Ternary alloy on the triangular lattice: how to share the energy among clusters

The infinite triangular lattice consists of the integer points (x, y), with metric R² = x² + xy + y². Each site holds an atom X, Y or Z. An X or Y has the energy −μ, and a pair of them has V, labelled by its symmetry class and species. Z has no energy.

class | R² | example | pairs per site
1 | 1 | (0,0) to (1,0) | 3
3 | 4 | (0,0) to (2,0) | 3

Bound the ground-state energy per site, E₀, for (V₁_XX, V₁_YY, V₁_XY, V₃_XX, V₃_YY, V₃_XY, μ_X, μ_Y) = (3, 3, 1, 1, −1, 1, 10, 10), (3, 3, 2, −1, 1, −1, 5, 12) and (5, 4, −2, −4, 5, 2, 18, 2).

With θ and P the fractions of sites and of ordered pairs that hold those species, the energy per site is E = 3V₁_XX P₁_XX + 3V₁_YY P₁_YY + 6V₁_XY P₁_XY + 3V₃_XX P₃_XX + 3V₃_YY P₃_YY + 6V₃_XY P₃_XY − μ_X θ_X − μ_Y θ_Y. If a cluster's energy ε averages to E over its symmetry images, then E₀ ≥ min ε. Equal shares divide each coefficient by the number of such terms in the cluster. Optimized shares, from a linear program, move weight between terms that are congruent under the lattice's symmetries. Consistent marginals also allow differences of congruent products that are not in H, which average to zero too. Every bound is checked exactly on all states. The clusters need not be nested, and a site's letter also stands for its value.

sites | cluster | terms in θ_X, θ_Y, P₁_XX, P₁_YY, P₁_XY, P₃_XX, P₃_YY, P₃_XY | states up to symmetry
3 | a (0,0), b (1,0), c (2,0) | 3, 3, 2, 2, 4, 1, 1, 2 | 18
6 | a (1,0), b (2,0), c (0,1), d (2,1), e (0,2), f (1,2) | 6, 6, 6, 6, 12, 3, 3, 6 | 92
7 | a (1,0), b (2,0), c (0,1), d (1,1), e (2,1), f (0,2), g (1,2) | 7, 7, 12, 12, 24, 3, 3, 6 | 276

The 3-site cluster can be checked by hand. The table below lists its states up to symmetry, with their sums of the terms in θ_X, θ_Y, P₁_XX, P₁_YY, P₁_XY, P₃_XX, P₃_YY, P₃_XY, and their energies.
For (3, 3, 1, 1, −1, 1, 10, 10), equal shares for (θ_X, θ_Y, P₁_XX, P₁_YY, P₁_XY, P₃_XX, P₃_YY, P₃_XY) are (−10/3, −10/3, 9/2, 9/2, 3/2, 3, −3, 3), which gives ε₁ ≥ −10. Adding (13/12)(aʸ + cʸ) − (13/6)bʸ + (1/6)(aʸbˣ + bˣcʸ) − (1/6)(aˣbʸ + bʸcˣ) (aˣ is 1 if a holds X, and otherwise 0), which averages to 0, gives ε₁′ ≥ −15/2.
For (3, 3, 2, −1, 1, −1, 5, 12), equal shares are (−5/3, −4, 9/2, 9/2, 3, −3, 3, −3), which gives ε₂ ≥ −26/3. Adding (49/24)(aˣ + cˣ) − (49/12)bˣ + (7/8)(aʸ + cʸ) − (7/4)bʸ + (1/8)(aʸbˣ + bˣcʸ) − (1/8)(aˣbʸ + bʸcˣ), which averages to 0, gives ε₂′ ≥ −23/4.
For (5, 4, −2, −4, 5, 2, 18, 2), equal shares are (−6, −2/3, 15/2, 6, −3, −12, 15, 6), which gives ε₃ ≥ −92/3. Adding (11/4)(aˣ + cˣ) − (11/2)bˣ − (10/3)(aʸbˣ + bˣcʸ) + (10/3)(aˣbʸ + bʸcˣ), which averages to 0, gives ε₃′ ≥ −37/2.

abc | sums of its terms | 6ε₁ | 12ε₁′ | 6ε₂ | 8ε₂′ | 6ε₃ | 12ε₃′
ZZZ | 0, 0, 0, 0, 0, 0, 0, 0 | 0 | 0 | 0 | 0 | 0 | 0
ZZX | 1, 0, 0, 0, 0, 0, 0, 0 | −20 | −40 | −10 | 3 | −36 | −39
ZZY | 0, 1, 0, 0, 0, 0, 0, 0 | −20 | −27 | −24 | −25 | −4 | −8
ZXZ | 1, 0, 0, 0, 0, 0, 0, 0 | −20 | −40 | −10 | −46 | −36 | −138
ZXX | 2, 0, 1, 0, 0, 0, 0, 0 | −13 | −26 | 7 | −7 | −27 | −87
ZXY | 1, 1, 0, 0, 1, 0, 0, 0 | −31 | −47 | −16 | −46 | −58 | −222
ZYZ | 0, 1, 0, 0, 0, 0, 0, 0 | −20 | −66 | −24 | −46 | −4 | −8
ZYX | 1, 1, 0, 0, 1, 0, 0, 0 | −31 | −90 | −16 | −20 | −58 | −43
ZYY | 0, 2, 0, 1, 0, 0, 0, 0 | −13 | −39 | −21 | −35 | 28 | 56
XZX | 2, 0, 0, 0, 0, 1, 0, 0 | −22 | −44 | −38 | −18 | −144 | −222
XZY | 1, 1, 0, 0, 0, 0, 0, 1 | −22 | −31 | −52 | −46 | −4 | 25
XXX | 3, 0, 2, 0, 0, 1, 0, 0 | 12 | 24 | 6 | 8 | −90 | −180
XXY | 2, 1, 1, 0, 1, 0, 0, 1 | −6 | 3 | −17 | −31 | −13 | −99
XYX | 2, 1, 0, 0, 2, 1, 0, 0 | −24 | −78 | −26 | −18 | −184 | −222
XYY | 1, 2, 0, 1, 1, 0, 0, 1 | −6 | −27 | −31 | −33 | 10 | 93
YZY | 0, 2, 0, 0, 0, 0, 1, 0 | −58 | −90 | −30 | −26 | 82 | 164
YXY | 1, 2, 0, 0, 2, 0, 1, 0 | −60 | −90 | −4 | −22 | 10 | −126
YYY | 0, 3, 0, 2, 0, 0, 1, 0 | −24 | −48 | 0 | 0 | 150 | 300

For (3, 3, 1, 1, −1, 1, 10, 10), take species X where x − y ≡ 0 mod 4; species Z for 2; otherwise species Y (4-site cell). Its moments (θ_X, θ_Y, P₁_XX, P₁_YY, P₁_XY, P₃_XX, P₃_YY, P₃_XY) are (1/4, 1/2, 0, 1/6, 1/6, 1/12, 1/2, 0), so E₀ ≤ −25/4. The table gives a lowest state of each cluster under equal shares, and its lower bounds. Gaps, in brackets, are relative to the ordering energy (a uniformly random configuration’s energy minus this one’s), −10/3 + 25/4 = 35/12. Consistent marginals gain nothing over optimized shares on these clusters. An entry “same” repeats the bound to its left.

sites | lowest state | equal | optimized
3 | YXY | −10 (129%) | −15/2 (43%)
6 | ZXYYZX | −20/3 (14%) | same
7 | ZYYZYYX | −50/7 (31%) | −25/4

So E₀ = −25/4. On 3 sites equal shares pick YXY, which, averaged over the cluster's symmetries, gives ⟨bʸ⟩ = 0 but ⟨aʸ⟩ = 1, although these are congruent.

For (3, 3, 2, −1, 1, −1, 5, 12), take species X at (0,−4), (0,0), (4,0), (7,0), (−4,1), (1,1), (5,1), (−1,2), (2,2), (1,4), (0,6), (0,8); species Y at (1,−4), (1,−1), (−4,0), (−1,0), (2,0), (5,0), (8,0), (0,1), (3,1), (6,1), (1,2), (0,4), (1,5), (0,7), (1,8); otherwise species Z, with periods (3,3), (−6,9) (45-site cell). Its moments are (4/15, 1/3, 0, 0, 2/15, 7/135, 0, 2/15), so E₀ ≤ −211/45. Gaps, in brackets, are relative to the ordering energy, −3 + 211/45 = 76/45.

sites | lowest state | equal | optimized | marginals
3 | XZY | −26/3 (236%) | −23/4 (63%) | same
6 | ZYYZZY | −6 (78%) | same | same
7 | XYYZXXY | −51/7 (154%) | −453/89 (24%) | −84/17 (15%)

So −84/17 ≤ E₀ ≤ −211/45. On 3 sites equal shares pick XZY, which gives ⟨bˣ⟩ = 0 but ⟨aˣ⟩ = 1/2. On 7 sites optimized shares still allow ZZZXZZY (3/178), ZZXYYZZ (12/89), ZXXZYYY (30/89), ZXXYYYZ (24/89), ZYYXZZY (39/178) and XYYZXXY (2/89), which give ⟨aʸdˣeʸ⟩ = 39/356 but ⟨aʸbˣeʸ⟩ = 1/89.

For (5, 4, −2, −4, 5, 2, 18, 2), take species Y at (0,0); species Z at (2,0), (0,2); otherwise species X, with periods (2,2), (−2,4) (12-site 2√3×2√3 cell). Its moments are (3/4, 1/12, 1/2, 0, 1/12, 3/4, 0, 0), so E₀ ≤ −97/6. Gaps, in brackets, are relative to the ordering energy, −10/3 + 97/6 = 77/6. Consistent marginals gain nothing over optimized shares on these clusters.

sites | lowest state | equal | optimized
3 | XYX | −92/3 (113%) | −37/2 (18%)
6 | ZXXXXY | −52/3 (9.1%) | same
7 | XXXYXXX | −325/14 (55%) | −67/4 (4.5%)

So −67/4 ≤ E₀ ≤ −97/6. On 3 sites equal shares pick XYX, which gives ⟨aˣbʸ⟩ = 1 but ⟨aʸbˣ⟩ = 0.

The linear programs for the two largest clusters took 0.06 s on 6 sites and 0.1 s on 7 sites.